A one-dimensional cluster ABC with contact forces

The real line holds one particle A of mass 2, one particle B of mass 1 and a fixed centre C. H = Σpᵢ²/2mᵢ + Σgᵢⱼδ(xᵢ − xⱼ) over three pairs (ħ = 1), where g(AB) = 1, g(AC) = −1 and g(BC) = −2. Is ABC stable, and where is the bottom E of its spectrum?

Decimal bounds, including those on the margin of stability, are rounded outwards (lower ones down, upper ones up). Percentages come from the printed bounds.

A pair of reduced mass μ has the cusp exp(−κ|x|), with κ = −μg: κ(AB) = −1 × 2/3 = −2/3, κ(AC) = 1 × 2 = 2 and κ(BC) = 2 × 1 = 2. So AC is bound at −½ × 2 × 1 = −1 and BC is bound at −½ × 2 × 2 = −2.

Share each particle's kinetic energy equally among its attractive pairs (one for A, one for B), which then have reduced masses μ(AC) = 2 and μ(BC) = 1. Dropping the AB repulsion leaves E ≥ −Σμg²/2 = −3.

Barta: E is at least the least Hψ/ψ of any positive ψ. The product ψ of the three cusps cancels every δ, and decays in each gap at the rate a = Σκ of the pairs spanning it. With vᵢ = −∂ᵢ ln ψ/mᵢ, the three orderings up to reflection have
ordering | a | v | Hψ/ψ = −Σ½mv² | probability
ABC | 4/3, 4 | −2/3, −8/3, 0 | −4/9 − 32/9 = −4 | 1/5
ACB | 4/3, 4/3 | −2/3, 0, 4/3 | −4/9 − 8/9 = −4/3 | 3/5
BAC | 4/3, 4 | −4/3, −4/3, 0 | −8/9 − 16/9 = −8/3 | 1/5
The least value, in ABC, proves E ≥ −4. The probabilities go as 1/Πa, and averaging gives E ≤ −32/15 ≤ −2.1333.

The v need not be a gradient. Squaring ∂ᵢ + mᵢvᵢ proves E ≥ −max Σ½mv² whenever the separation speeds of two neighbours, before and after their exchange, add up to at least −2g: −2 for AB, 2 for AC and 4 for BC. The centre C keeps v = 0. The optimum rounds to this, with v reversed and negated in mirror images.
ordering | v | Σ½mv²
ABC | −0.3, −2.1, 0 | 2.295
ACB | −0.7, 0, 1.9 | 2.295
BAC | −1.1, −1.3, 0 | 2.295
In ACB, for instance, AC has 0.7 + 1.3 = 2 with CAB and CB has 1.9 + 2.1 = 4 with ABC. Hence E ≥ −2.295.

For an upper bound, let the rate in a gap depend freely on the two groups that it separates: a = 1.3 for A–BC, 1.6 for B–AC and 3.6 for C–AB.
ordering | probability | v | Σ½mv² | contacts Σga
ABC | 0.2462 | −0.65, −2.3, 0 | 3.068 | 1.3 − 7.2 = −5.9
ACB | 0.5538 | −0.65, 0, 1.6 | 1.703 | −1.3 − 3.2 = −4.5
BAC | 0.2000 | −1.6, −1, 0 | 2.280 | 1.6 − 3.6 = −2
The unrounded entries give E ≤ −2.1906, and sums of 3, 8 and 24 such functions give −2.2058, −2.2251 and −2.2272 (0.71 s).

Against E ≤ −2.2272, relative gaps are 35% for shared kinetic energy, 80% for Barta and 3.0% for the unrounded v, whose bound is −2.295 (8 ms). Dropping the AB repulsion lowers that to −3.000. Uncertified, the optimum's multipliers (and the trial state) give probability 0.480 (0.530) to ACB, 0.338 (0.282) to ABC and 0.182 (0.188) to BAC, while ⟨δ⟩ is 0.40 (0.54) for AB, 1.35 (1.36) for AC and 1.82 (1.82) for BC.

Thresholds are −2 for A + BC, −1 for B + AC and 0 for C + AB. So ABC is stable, by at least 0.2272 and at most 0.2950, against A + BC.